Temple's bound by hand for the lowest Pᵉ level of charges −1, −1, +5 with masses 4, 1, 16

Particles 1, 2 and 3 have charges −1, −1, +5 and masses 4, 1, 16, and move in continuous space. With ħ = 1,
H = p₁²/8 + p₂²/2 + p₃²/32 − 5/r₁ − 5/r₂ + 1/r₁₂,
where r₁ and r₂ are measured from particle 3 and p₃ = −p₁ − p₂.
The Pᵉ sector has L = 1 and even parity. It has no s orbitals, so its continuum starts at E∞ = −10, the 2p energy of the pair (1, 3), whose reduced mass is 3.2. Enclose its lowest level E₁ with a single exponential, relative to the binding energy B = E∞ − E₁.

Bounds are rounded outwards (lower ones down, upper ones up). Gaps and the final percentages come from the printed numbers.

Removing the recoil. Particle 3's kinetic energy and a share of particle 1's attraction form a hydrogenic problem, with no s wave in this sector, so p₃²/32 − 1/r₁ ≥ −16 × 1²/8. That leaves an atom with a fixed centre:
H ≥ H′ = p₁²/8 + p₂²/2 − 4/r₁ − 5/r₂ + 1/r₁₂ − 2

The next level. Removing the positive term 1/r₁₂ lowers the first levels to −13.125 (2p2p), −11.38888… (2p3p) and −10.78125 (2p4p). On 2p2p and 2p3p, r₁₂ has the matrix D ≈ [1.0556, −0.34099; −0.34099, 2.5252], and by Cauchy–Schwarz 1/r₁₂ is at least the operator that is D⁻¹ on them and 0 elsewhere (Bazley's projection). Adding D⁻¹ to their energies gives [−12.13446, 0.13376; 0.13376, −10.97481], with eigenvalues −12.1497 and −10.9596. 2p4p and the higher states stay put, so, rounding down, E₂ ≥ −10.96. With no level in between, (H − E₁)(H + 10.96) ≥ 0, which is Temple's E₁ ≥ ⟨H⟩ − σ²/(−10.96 − ⟨H⟩) for a state with ⟨H⟩ < −10.96 and variance σ².

An uncorrelated function. Take φ = A exp(−8r₁ − 1.9r₂), with wⱼ = xⱼ + iyⱼ, A = w₁z₂ − z₁w₂ and θᵢ the angle at particle i:
Hφ/φ ≈ −11.91781 − 0.9625/r₂ + 1/r₁₂ − 0.95 cos θ₃.
Here ⟨1/r₂⟩ = 0.95, ⟨1/r₁₂⟩ ≈ 0.9052 and ⟨cos θ₃⟩ = 0, so ⟨H⟩ ≈ −11.91781 − 0.91438 + 0.90520 = −11.92699, which rounds up to −11.9269. Also ⟨1/r₁₂²⟩ ≈ 1.062, ⟨1/r₂²⟩ = 361/300, ⟨1/(r₂r₁₂)⟩ ≈ 1.093, ⟨cos² θ₃⟩ = 0.2 and ⟨cos θ₃/r₁₂⟩ ≈ 0.05815. The covariances of 1/r₂, 1/r₁₂ and cos θ₃ are
[0.301, 0.233, 0; 0.233, 0.243, 0.0582; 0, 0.0582, 0.200].
Weighted by the coefficients in Hφ/φ, the diagonal gives 0.2788 + 0.2430 + 0.1805 and the cross terms −0.5591, so σ² ≈ 0.1432. Subtracting 0.1432/0.9669 gives −12.0751 ≤ E₁ ≤ −11.9269.

A correlated function. Take φ = A exp(−8r₁ − 1.8r₂ − 0.15r₁₂):
Hφ/φ ≈ −11.735313 − 1.175/r₂ + 1.375/r₁₂ − 0.3 cos θ₁ − 0.27 cos θ₂ − 0.9 cos θ₃.
Here ⟨1/r₂⟩ ≈ 0.97131, ⟨1/r₁₂⟩ ≈ 0.93074, ⟨cos θ₁⟩ ≈ 0.21394, ⟨cos θ₂⟩ ≈ 0.95082 and ⟨cos θ₃⟩ ≈ 0.017828, so ⟨H⟩ ≈ −11.735313 − 1.141289 + 1.279768 − 0.064182 − 0.256721 − 0.016045 = −11.933782, which rounds up to −11.93378. The covariances of 1/r₂, 1/r₁₂, cos θ₁, cos θ₂ and cos θ₃ are
[0.31149, 0.24295, 0.060736, −0.029970, −5.6193e-4; 0.24295, 0.25754, −0.0058535, −0.026016, 0.060736; 0.060736, −0.0058535, 0.19271, −0.0065039, −0.18105; −0.029970, −0.026016, −0.0065039, 0.0076119, −0.0074924; −5.6193e-4, 0.060736, −0.18105, −0.0074924, 0.20052].
Weighted by the coefficients in Hφ/φ, the diagonal gives 0.4301 + 0.4869 + 0.0173 + 0.0006 + 0.1624 and the cross terms −0.9911, so σ² ≈ 0.1062. Subtracting 0.1062/0.97378 gives −12.0429 ≤ E₁ ≤ −11.93378.

For scale, a separate calculation with 91 Hylleraas terms gives −11.939183 ≤ E₁ ≤ −11.939167, whose upper end gives B ≈ 1.94. These are several choices of exp(−αr₁ − βr₂ + γr₁₂), some tuned on a coarse grid:
choice | α, β, γ | E₁ ≤ | σ² | E₁ ≥ | gap/B
hydrogenic | 8, 40/17, 0 | −11.84439 | 0.4286 | −12.3291 | 0.25
tuned for ⟨H⟩ at γ = 0 | 8, 1.9, 0 | −11.9269 | 0.1432 | −12.0751 | 0.076
tuned for Temple at γ = 0 | 8, 1.9, 0 | −11.9269 | 0.1432 | −12.0751 | 0.076
tuned for ⟨H⟩ | 7.9, 1.8, −0.15 | −11.93408 | 0.11283 | −12.0500 | 0.060
tuned for Temple | 8, 1.8, −0.15 | −11.93378 | 0.1062 | −12.0429 | 0.056
exact cusps | 8, 40/17, 0.4 | −11.8676 | 0.737 | −12.680 | 0.42

One more term, ψ = (1 + t f) A exp(−8r₁ − 1.8r₂ − 0.15r₁₂), with t chosen for the lower bound:
f | t | E₁ ≤ | σ² | E₁ ≥ | gap/B
r₁₂² | −0.017 | −11.9331 | 0.1031 | −12.0391 | 0.055
r₁r₂ cos θ₃ | 0.068 | −11.9352 | 0.09043 | −12.0280 | 0.048
r₂² | 0.11 | −11.9032 | 0.1154 | −12.0256 | 0.063
The table leaves out f = r₁₂, (r₁ − r₂)², r₁r₂, r₁, r₂ and (r₁₂ − r₂), each of which removes under 3% of the lower bound's error. For f = r₂², in Lehmann's form, E₁ ≥ −10.96 + ‖(H + 10.96)ψ‖²/⟨ψ|H + 10.96|ψ⟩ ≈ −10.96 − (1.0545 + 3.8407t + 4.5444t²)/(0.97378 + 3.8802t + 3.0638t²), which at t = 0.11 is at least −12.0256.

Measured from −11.939167, that function's upper bound is 1.9% of B higher and its lower bound 4.5% lower, against 61% without repulsion. Bazley's small matrix itself gives E₁ ≥ −12.150, which is 11% lower.